Sharing the kinetic energy among the terms of the potential −0.25/r^(3/2) − 1/r + ln r

In the continuum in three dimensions, H = −∇² + V(r) (ħ = 1, mass ½), with V(r) = −0.25/r^(3/2) − 1/r + ln r. Bound the lowest level E for ℓ = 0, ℓ = 2 and ℓ = 4 by splitting H into three one-term problems. Errors, in brackets, are relative to the kinetic energy.

Bounds are rounded outwards (lower ones down, upper ones up), and the scaled levels ε are rounded down. Errors come from the printed numbers.

Give each term a share x of T = −∇². The lowest level of a sum is at least the sum of the lowest levels, which by scaling are 0.00390625ε/x³ for −0.25/r^(3/2), ε/x for −1/r and [ε − ½ ln(1/x)] for ln r. Each ε is the level for coefficients of unit size. It depends on λ, where the centrifugal term is (λ² − ¼)/r². For −1/r, ε = −1/(1 + 2λ)². Validated node counts bound ε from below in the other cases. The best shares make ⟨T⟩ equal in the pieces' own ground states. Next, λ²/r² can have its own shares y, so that a piece's kinetic part is proportional to x(−d²/dr² − 1/(4r²)) + yλ²/r², and its own λ is λ√(y/x). The best y make the pieces agree on ⟨1/r²⟩ too. Moments are uncertified, as is a piece's slack, which is its energy in the true state minus its lowest level. Errors are measured from the middle of the true level's interval.

For ℓ = 0, λ = 0.5, and the true level has −0.131710 < E < −0.131709, ⟨T⟩ ≈ 1.38 and ⟨1/r²⟩ ≈ 2.66. With ε = −0.29863, −0.25 and 1.04433, equal shares give −0.031 − 0.750 + 0.495, or E ≥ −0.29 (11%), and ⟨T⟩ ≈ 0.283, 2.25 and 1.50. Shares 0.223, 0.422 and 0.355 give −0.1052 − 0.5924 + 0.5265, or E ≥ −0.172 (2.9%), with ⟨T⟩ ≈ 1.42, 1.40 and 1.41, and ⟨1/r²⟩ ≈ 3.41, 2.81 and 2.29. With both kinds of share:
term | x | y | own λ | ε | level | ⟨1/r²⟩ | share of slack
−0.25/r^(3/2) | 0.13 | 0.307 | 0.76836 | −0.0557965 | −0.0992 | 2.70 | 37%
−1/r | 0.4 | 0.449 | 0.52974 | −0.235768 | −0.5894 | 2.70 | 17%
ln r | 0.47 | 0.244 | 0.36026 | 0.923881 | 0.5464 | 2.70 | 46%
This sums to E ≥ −0.143 (0.82%), so y removes 72% of the error. The radial function exp(−½r/b) has ⟨H⟩ ≈ 0.25/b² − 0.110778/b^(3/2) − 0.5/b + 0.922784 + ln b. At b = 0.424 that is 1.39062 − 0.40124 − 1.17925 + 0.06476, so E ≤ −0.1251 (0.48%). The radial function exp(−½(r/b)^1.1) has ⟨H⟩ ≈ 0.3529315/b² − 0.1409/b^(3/2) − 0.5930375/b + 0.7353702 + ln b. At b = 0.506 that is 1.378445 − 0.391458 − 1.172011 + 0.054152, so E ≤ −0.13087 (0.061%).

For ℓ = 2, λ = 2.5, and the true level has 1.7290735 < E < 1.7290736, ⟨T⟩ ≈ 0.663 and ⟨1/r²⟩ ≈ 0.0838. With ε = −0.000197046, −1/36 and 2.0133, equal shares give −0.00002 − 0.0833 + 1.4640, or E ≥ 1.380 (53%), and ⟨T⟩ ≈ 0.000187, 0.250 and 1.50. Shares 0.0432, 0.204 and 0.7528 give −0.00955 − 0.13617 + 1.87132, or E ≥ 1.7256 (0.52%), with ⟨T⟩ ≈ 0.663, 0.667 and 0.664, and ⟨1/r²⟩ ≈ 0.0932, 0.0890 and 0.0826. With both kinds of share:
term | x | y | own λ | ε | level | ⟨1/r²⟩
−0.25/r^(3/2) | 0.014 | 0.0491 | 4.6818 | −0.00000648854 | −0.009237 | 0.0840
−1/r | 0.13 | 0.223 | 3.2743 | −0.0175495 | −0.134996 | 0.0840
ln r | 0.856 | 0.7279 | 2.3054 | 1.95088 | 1.873138 | 0.0838
This sums to E ≥ 1.72890 (0.026%), so y removes 95% of the error. The radial function r² exp(−½(r/b)^1.3) has ⟨H⟩ ≈ 0.8979476/b² − 0.0463971/b^(3/2) − 0.3142317/b + 1.2214033 + ln b. At b = 1.16 that is 0.6673213 − 0.0371367 − 0.2708894 + 1.3698233, so E ≤ 1.729119 (0.0069%).

For ℓ = 4, λ = 4.5, and the true level has 2.3361455 < E < 2.3361456, ⟨T⟩ ≈ 0.588 and ⟨1/r²⟩ ≈ 0.0252. With ε = −0.00000809249, −0.01 and 2.49711, equal shares give −9×10⁻⁷ − 0.0300 + 1.9478, or E ≥ 1.917 (71%), and ⟨T⟩ ≈ 7.68×10⁻⁶, 0.0900 and 1.50. Shares 0.02, 0.13 and 0.85 give −0.00395 − 0.07692 + 2.41585, or E ≥ 2.3349 (0.21%), with ⟨T⟩ ≈ 0.593, 0.592 and 0.588, and ⟨1/r²⟩ ≈ 0.0272, 0.0263 and 0.0251. With both kinds of share:
term | x | y | own λ | ε | level | ⟨1/r²⟩
−0.25/r^(3/2) | 0.0058 | 0.0217 | 8.7042 | −0.000000191155 | −0.0038270 | 0.0251
−1/r | 0.075 | 0.138 | 6.1041 | −0.0057321 | −0.0764280 | 0.0253
ln r | 0.9192 | 0.8403 | 4.3025 | 2.45849 | 2.4163642 | 0.0252
This sums to E ≥ 2.336109 (0.0062%), so y removes 97% of the error. The radial function r⁴ exp(−½(r/b)^1.4) has ⟨H⟩ ≈ 1.5668685/b² − 0.0319568/b^(3/2) − 0.2490174/b + 1.42602784 + ln b. At b = 1.63 that is 0.5897356 − 0.0153561 − 0.1527714 + 1.9146079, so E ≤ 2.336216 (0.012%).